Testing the correlations of five spins 3/2

Let Cᵢⱼ = 4⟨Sᵢ·Sⱼ⟩, with ħ = 1. Does any state have these values?
  (a) C₁₂ = −3.7, C₁₃ = −5.2, C₁₄ = −3.3, C₁₅ = −7.7, C₂₃ = −5.2, C₂₄ = −4.2, C₂₅ = −5.2, C₃₄ = 8.1, C₃₅ = −3.2, C₄₅ = −5.6
  (b) C₁₂ = 1.7, C₁₃ = −10.7, C₁₄ = −5.7, C₁₅ = −5.7, C₂₃ = −4.2, C₂₄ = −9.2, C₂₅ = −1.7, C₃₄ = 1.7, C₃₅ = −5.3, C₄₅ = −3.3
  (c) C₁₂ = 0.3, C₁₃ = −8, C₁₄ = −1.8, C₁₅ = −2.8, C₂₃ = −5.3, C₂₄ = −9.5, C₂₅ = −12.5, C₃₄ = −0.2, C₃₅ = −2.2, C₄₅ = 8
  (d) C₁₂ = −2.6, C₁₃ = −4.1, C₁₄ = −1.8, C₁₅ = 0.8, C₂₃ = 0.1, C₂₄ = −3.5, C₂₅ = −6, C₃₄ = −8, C₃₅ = −0.5, C₄₅ = −10.8

(a) Each lies in a pair's range, [−15, 9]. The total spin S of a group fixes Σ Sᵢ·Sⱼ over its pairs at [S(S+1) − Σ s(s+1)]/2, and two groups with largest spins a ≥ b have a scalar product of at least −b(a + 1). So sums of C have floors, which the tables test on each group of sites.

For three sites, the sum over all pairs is at least 4·(3/4 − 3·(15/4))/2, at S = 1/2. The sum from each site in turn to the rest, such as C₁₂ + C₁₃, is at least 4·(−3/2)·4.
sites | all pairs ≥ −21 | each site with the rest ≥ −24
1 2 3 | −14.1 | −8.9, −8.9, −10.4
1 2 4 | −11.2 | −7, −7.9, −7.5
1 2 5 | −16.6 | −11.4, −8.9, −12.9
1 3 4 | −0.4 | −8.5, 2.9, 4.8
1 3 5 | −16.1 | −12.9, −8.4, −10.9
1 4 5 | −16.6 | −11, −8.9, −13.3
2 3 4 | −1.3 | −9.4, 2.9, 3.9
2 3 5 | −13.6 | −10.4, −8.4, −8.4
2 4 5 | −15 | −9.4, −9.8, −10.8
3 4 5 | −0.7 | 4.9, 2.5, −8.8

For four sites, the sum over all pairs is at least 4·(0 − 4·(15/4))/2, at S = 0. The sum from each site in turn to the rest, such as C₁₂ + C₁₃ + C₁₄, is at least 4·(−3/2)·(11/2). The three ways of splitting them into two pairs give sums such as C₁₃ + C₁₄ + C₂₃ + C₂₄, of at least 4·(−3)·4.
sites | all pairs ≥ −30 | each site with the rest ≥ −33 | two against two ≥ −48
1 2 3 4 | −13.5 | −12.2, −13.1, −2.3, 0.6 | −17.9, −4.1, −5
1 2 3 5 | −30.2 | −16.6, −14.1, −13.6, −16.1 | −23.3, −19.8, −17.3
1 2 4 5 | −29.7 | −14.7, −13.1, −13.1, −18.5 | −20.4, −21.2, −17.8
1 3 4 5 | −16.9 | −16.2, −0.3, −0.8, −16.5 | −6.1, −10.4, −17.3
2 3 4 5 | −15.3 | −14.6, −0.3, −1.7, −14 | −4.5, −7.9, −18.2

So no state has them: C₁₂ + C₁₃ + C₁₅ + C₂₃ + C₂₅ + C₃₅ = −3.7 − 5.2 − 7.7 − 5.2 − 5.2 − 3.2 = −30.2 is 0.67% beyond its floor.

(b) Each lies in a pair's range, [−15, 9].

sites | all pairs ≥ −21 | each site with the rest ≥ −24
1 2 3 | −13.2 | −9, −2.5, −14.9
1 2 4 | −13.2 | −4, −7.5, −14.9
1 2 5 | −5.7 | −4, 0, −7.4
1 3 4 | −14.7 | −16.4, −9, −4
1 3 5 | −21.7 | −16.4, −16, −11
1 4 5 | −14.7 | −11.4, −9, −9
2 3 4 | −11.7 | −13.4, −2.5, −7.5
2 3 5 | −11.2 | −5.9, −9.5, −7
2 4 5 | −14.2 | −10.9, −12.5, −5
3 4 5 | −6.9 | −3.6, −1.6, −8.6

So no state has them: C₁₃ + C₁₅ + C₃₅ = −10.7 − 5.7 − 5.3 = −21.7 is 3.3% beyond its floor.

(c) Each lies in a pair's range, [−15, 9].

sites | all pairs ≥ −21 | each site with the rest ≥ −24
1 2 3 | −13 | −7.7, −5, −13.3
1 2 4 | −11 | −1.5, −9.2, −11.3
1 2 5 | −15 | −2.5, −12.2, −15.3
1 3 4 | −10 | −9.8, −8.2, −2
1 3 5 | −13 | −10.8, −10.2, −5
1 4 5 | 3.4 | −4.6, 6.2, 5.2
2 3 4 | −15 | −14.8, −5.5, −9.7
2 3 5 | −20 | −17.8, −7.5, −14.7
2 4 5 | −14 | −22, −1.5, −4.5
3 4 5 | 5.6 | −2.4, 7.8, 5.8

For four sites, the sum over all pairs is at least 4·(0 − 4·(15/4))/2, at S = 0. The sum from each site in turn to the rest, such as C₁₂ + C₁₃ + C₁₄, is at least 4·(−3/2)·(11/2). The three ways of splitting them into two pairs give sums such as C₁₃ + C₁₄ + C₂₃ + C₂₄, of at least 4·(−3)·4.
sites | all pairs ≥ −30 | each site with the rest ≥ −33 | two against two ≥ −48
1 2 3 4 | −24.5 | −9.5, −14.5, −13.5, −11.5 | −24.6, −7, −17.4
1 2 3 5 | −30.5 | −10.5, −17.5, −15.5, −17.5 | −28.6, −10, −22.4
1 2 4 5 | −18.3 | −4.3, −21.7, −3.3, −7.3 | −26.6, −4, −6
1 3 4 5 | −7 | −12.6, −10.4, 6, 3 | −7, −3, −4
2 3 4 5 | −21.7 | −27.3, −7.7, −1.7, −6.7 | −24.4, −10, −9

So no state has them: C₁₂ + C₁₃ + C₁₅ + C₂₃ + C₂₅ + C₃₅ = 0.3 − 8 − 2.8 − 5.3 − 12.5 − 2.2 = −30.5 is 1.7% beyond its floor.

(d) Each lies in a pair's range, [−15, 9].

sites | all pairs ≥ −21 | each site with the rest ≥ −24
1 2 3 | −6.6 | −6.7, −2.5, −4
1 2 4 | −7.9 | −4.4, −6.1, −5.3
1 2 5 | −7.8 | −1.8, −8.6, −5.2
1 3 4 | −13.9 | −5.9, −12.1, −9.8
1 3 5 | −3.8 | −3.3, −4.6, 0.3
1 4 5 | −11.8 | −1, −12.6, −10
2 3 4 | −11.4 | −3.4, −7.9, −11.5
2 3 5 | −6.4 | −5.9, −0.4, −6.5
2 4 5 | −20.3 | −9.5, −14.3, −16.8
3 4 5 | −19.3 | −8.5, −18.8, −11.3

sites | all pairs ≥ −30 | each site with the rest ≥ −33 | two against two ≥ −48
1 2 3 4 | −19.9 | −8.5, −6, −12, −13.3 | −9.3, −12.3, −18.2
1 2 3 5 | −12.3 | −5.9, −8.5, −4.5, −5.7 | −9.2, −2.2, −13.2
1 2 4 5 | −23.9 | −3.6, −12.1, −16.1, −16 | −10.5, −16.1, −21.2
1 3 4 5 | −24.4 | −5.1, −12.6, −20.6, −10.5 | −9.5, −22.1, −17.2
2 3 4 5 | −28.7 | −9.4, −8.4, −22.3, −17.3 | −18, −24.7, −14.7

For five sites, the sum over all pairs is at least 4·(3/4 − 5·(15/4))/2, at S = 1/2. The sum from each site in turn to the rest, such as C₁₂ + C₁₃ + C₁₄ + C₁₅, is at least 4·(−3/2)·7.
sites | all pairs ≥ −36 | each site with the rest ≥ −42
1 2 3 4 5 | −36.4 | −7.7, −12, −12.5, −24.1, −16.5

So no state has them: C₁₂ + C₁₃ + C₁₄ + C₁₅ + C₂₃ + C₂₄ + C₂₅ + C₃₄ + C₃₅ + C₄₅ = −2.6 − 4.1 − 1.8 + 0.8 + 0.1 − 3.5 − 6 − 8 − 0.5 − 10.8 = −36.4 is 1.1% beyond its floor.